Solvable potentials from below for a quartic single well

(a) A particle on the line has H = −d²/dx² + V with V = 2x⁴ + x³/4 (ħ²/2m = 1). E₀ < E₁ < … are its levels. Bound the first levels from below, each by its own solvable potential, and enclose the spacing E₁ − E₀.
(b) As in (a), with V = 4x⁴ + x³/4.
(c) As in (a), with V = 9x⁴ + x³/4.

Bounds are rounded outwards (lower ones down, upper ones up). Percentages and bounds on E₁ − E₀ come from the rounded numbers as printed.

(a) By the min–max principle, V ≥ V₀ + C everywhere puts each level at least C above the matching level of V₀. The best V₀ can differ for each n.

Level n = 0. The harmonic potential V₀ = 25x²/16 + 5x/32 has levels eₙ = (5/4)(2n + 1) − 1/256. Since
  V − V₀ + 7/20 = 2x⁴ + x³/4 − 25x²/16 − 5x/32 + 7/20 = 2(x² + x/16 − 2/5)² + (19/640)(x − 18/19)² + 51/15200 ≥ 0
min–max gives E₀ ≥ 319/256 − 7/20 = 1147/1280.

Level n = 1. The harmonic potential V₀ = 25x²/9 + 5x/27 has levels eₙ = (5/3)(2n + 1) − 1/324. Since
  V − V₀ + 1 = 2x⁴ + x³/4 − 25x²/9 − 5x/27 + 1 = 2(x² + x/16 − 7/10)² + (83/5760)(x − 88/249)² + 3059/168075 ≥ 0
min–max gives E₁ ≥ 1619/324 − 1 = 1295/324.

Level n = 2. The harmonic potential V₀ = 49x²/9 + 49x/135 has levels eₙ = (7/3)(2n + 1) − 49/8100. Since
  V − V₀ + 19/5 = 2x⁴ + x³/4 − 49x²/9 − 49x/135 + 19/5 = 2(x² + x/16 − 11/8)² + (55/1152)(x − 166/825)² + 1873/111375 ≥ 0
min–max gives E₂ ≥ 94451/8100 − 19/5 = 63671/8100.

Upper bounds. The eigenvalues of H on any two-dimensional subspace, its Ritz values, lie above E₀ and E₁ in turn. Take φ = e^(−9x²/8) and the orthogonal χ = xφ. Matrix elements are taken as (g, Hh) = ∫(g′h′ + Vgh). Averaging over the normalized φ², x is Gaussian with mean 0 and variance 2/9, so ⟨x⟩ = 0, ⟨x²⟩ = 2/9, ⟨x³⟩ = 0, ⟨x⁴⟩ = 4/27, ⟨x⁵⟩ = 0 and ⟨x⁶⟩ = 40/243. Then
  (φ, Hφ) = ⟨2x⁴ + x³/4 + 81x²/16⟩ = 8/27 + 9/8 = 307/216
  (φ, Hχ) = ⟨2x⁵ + x⁴/4 + 81x³/16 − 9x/4⟩ = 1/27
  (χ, Hχ) = ⟨2x⁶ + x⁵/4 + 81x⁴/16 − 9x²/2 + 1⟩ = 80/243 + 3/4 − 1 + 1 = 1049/972
  ‖χ‖² = ⟨x²⟩ = 2/9
The Ritz values solve (E − 307/216)(E − 1049/216) = 1/162, so E₀ ≤ 113/36 − √((371/216)² + 1/162) < 1.42 and E₁ ≤ 113/36 + √((371/216)² + 1/162) < 4.86.

So 0.89 ≤ E₀ ≤ 1.42 and 3.99 ≤ E₁ ≤ 4.86, which gives 2.57 ≤ E₁ − E₀ ≤ 3.97. Numerically (not certified) the levels are 1.333, 4.779 and 9.382, so the lower bounds 0.89, 3.99 and 7.86 miss by 13%, 23% and 44% of the first spacing.

(b) Level n = 0. The harmonic potential V₀ = 9x²/4 has levels eₙ = (3/2)(2n + 1). Since
  V − V₀ + 3/8 = 4x⁴ + x³/4 − 9x²/4 + 3/8 = 4(x² + x/32 − 3/10)² + (3/32)(x + 2/5)² + 67x²/1280 ≥ 0
min–max gives E₀ ≥ 3/2 − 3/8 = 9/8.

Level n = 1. The harmonic potential V₀ = 81x²/16 + 81x/320 has levels eₙ = (9/4)(2n + 1) − 81/25600. Since
  V − V₀ + 7/4 = 4x⁴ + x³/4 − 81x²/16 − 81x/320 + 7/4 = 4(x² + x/32 − 13/20)² + (171/1280)(x − 58/171)² + 12211/273600 ≥ 0
min–max gives E₁ ≥ 172719/25600 − 7/4 = 127919/25600.

Level n = 2. The harmonic potential V₀ = 121x²/16 has levels eₙ = (11/4)(2n + 1). Since
  V − V₀ + 31/8 = 4x⁴ + x³/4 − 121x²/16 + 31/8 = (x + 1)²[(31/8)(x − 1)² + x²/8] + x²/16 ≥ 0
min–max gives E₂ ≥ 55/4 − 31/8 = 79/8.

Upper bounds. Take φ = e^(−4x²/3) and the orthogonal χ = xφ. Averaging over the normalized φ², x is Gaussian with mean 0 and variance 3/16, so ⟨x⟩ = 0, ⟨x²⟩ = 3/16, ⟨x³⟩ = 0, ⟨x⁴⟩ = 27/256, ⟨x⁵⟩ = 0 and ⟨x⁶⟩ = 405/4096. Then
  (φ, Hφ) = ⟨4x⁴ + x³/4 + 64x²/9⟩ = 27/64 + 4/3 = 337/192
  (φ, Hχ) = ⟨4x⁵ + x⁴/4 + 64x³/9 − 8x/3⟩ = 27/1024
  (χ, Hχ) = ⟨4x⁶ + x⁵/4 + 64x⁴/9 − 16x²/3 + 1⟩ = 405/1024 + 3/4 − 1 + 1 = 1173/1024
  ‖χ‖² = ⟨x²⟩ = 3/16
The Ritz values solve (E − 337/192)(E − 391/64) = 243/65536, so E₀ ≤ 755/192 − √((209/96)² + 243/65536) < 1.76 and E₁ ≤ 755/192 + √((209/96)² + 243/65536) < 6.12.

So 1.12 ≤ E₀ ≤ 1.76 and 4.99 ≤ E₁ ≤ 6.12, which gives 3.23 ≤ E₁ − E₀ ≤ 5.00. Numerically (not certified) the levels are 1.682, 6.028 and 11.831, so the lower bounds 1.12, 4.99 and 9.87 miss by 13%, 24% and 45% of the first spacing.

(c) Level n = 0. The harmonic potential V₀ = 4x² has levels eₙ = 2(2n + 1). Since
  V − V₀ + 35/64 = 9x⁴ + x³/4 − 4x² + 35/64 = (x + 1/2)²[9(x − 35/72)² + 35/576] + 5x²/16 ≥ 0
min–max gives E₀ ≥ 2 − 35/64 = 93/64.

Level n = 1. The harmonic potential V₀ = 121x²/16 has levels eₙ = (11/4)(2n + 1). Since
  V − V₀ + 47/27 = 9x⁴ + x³/4 − 121x²/16 + 47/27 = (x + 2/3)²[9(x − 47/72)² + 47/576] + 3x²/16 ≥ 0
min–max gives E₁ ≥ 33/4 − 47/27 = 703/108.

Level n = 2. The harmonic potential V₀ = 49x²/4 has levels eₙ = (7/2)(2n + 1). Since
  V − V₀ + 22/5 = 9x⁴ + x³/4 − 49x²/4 + 22/5 = (x + 5/6)²[9(x − 59/72)² + 5/576] + (1/32)(x + 5/2)² + 1/540 ≥ 0
min–max gives E₂ ≥ 35/2 − 22/5 = 131/10.

Upper bounds. Take φ = e^(−7x²/4) and the orthogonal χ = xφ. Averaging over the normalized φ², x is Gaussian with mean 0 and variance 1/7, so ⟨x⟩ = 0, ⟨x²⟩ = 1/7, ⟨x³⟩ = 0, ⟨x⁴⟩ = 3/49, ⟨x⁵⟩ = 0 and ⟨x⁶⟩ = 15/343. Then
  (φ, Hφ) = ⟨9x⁴ + x³/4 + 49x²/4⟩ = 27/49 + 7/4 = 451/196
  (φ, Hχ) = ⟨9x⁵ + x⁴/4 + 49x³/4 − 7x/2⟩ = 3/196
  (χ, Hχ) = ⟨9x⁶ + x⁵/4 + 49x⁴/4 − 7x² + 1⟩ = 135/343 + 3/4 − 1 + 1 = 1569/1372
  ‖χ‖² = ⟨x²⟩ = 1/7
The Ritz values solve (E − 451/196)(E − 1569/196) = 9/5488, so E₀ ≤ 505/98 − √((559/196)² + 9/5488) < 2.31 and E₁ ≤ 505/98 + √((559/196)² + 9/5488) < 8.01.

So 1.45 ≤ E₀ ≤ 2.31 and 6.50 ≤ E₁ ≤ 8.01, which gives 4.19 ≤ E₁ − E₀ ≤ 6.56. Numerically (not certified) the levels are 2.205, 7.903 and 15.507, so the lower bounds 1.45, 6.50 and 13.10 miss by 13%, 25% and 42% of the first spacing.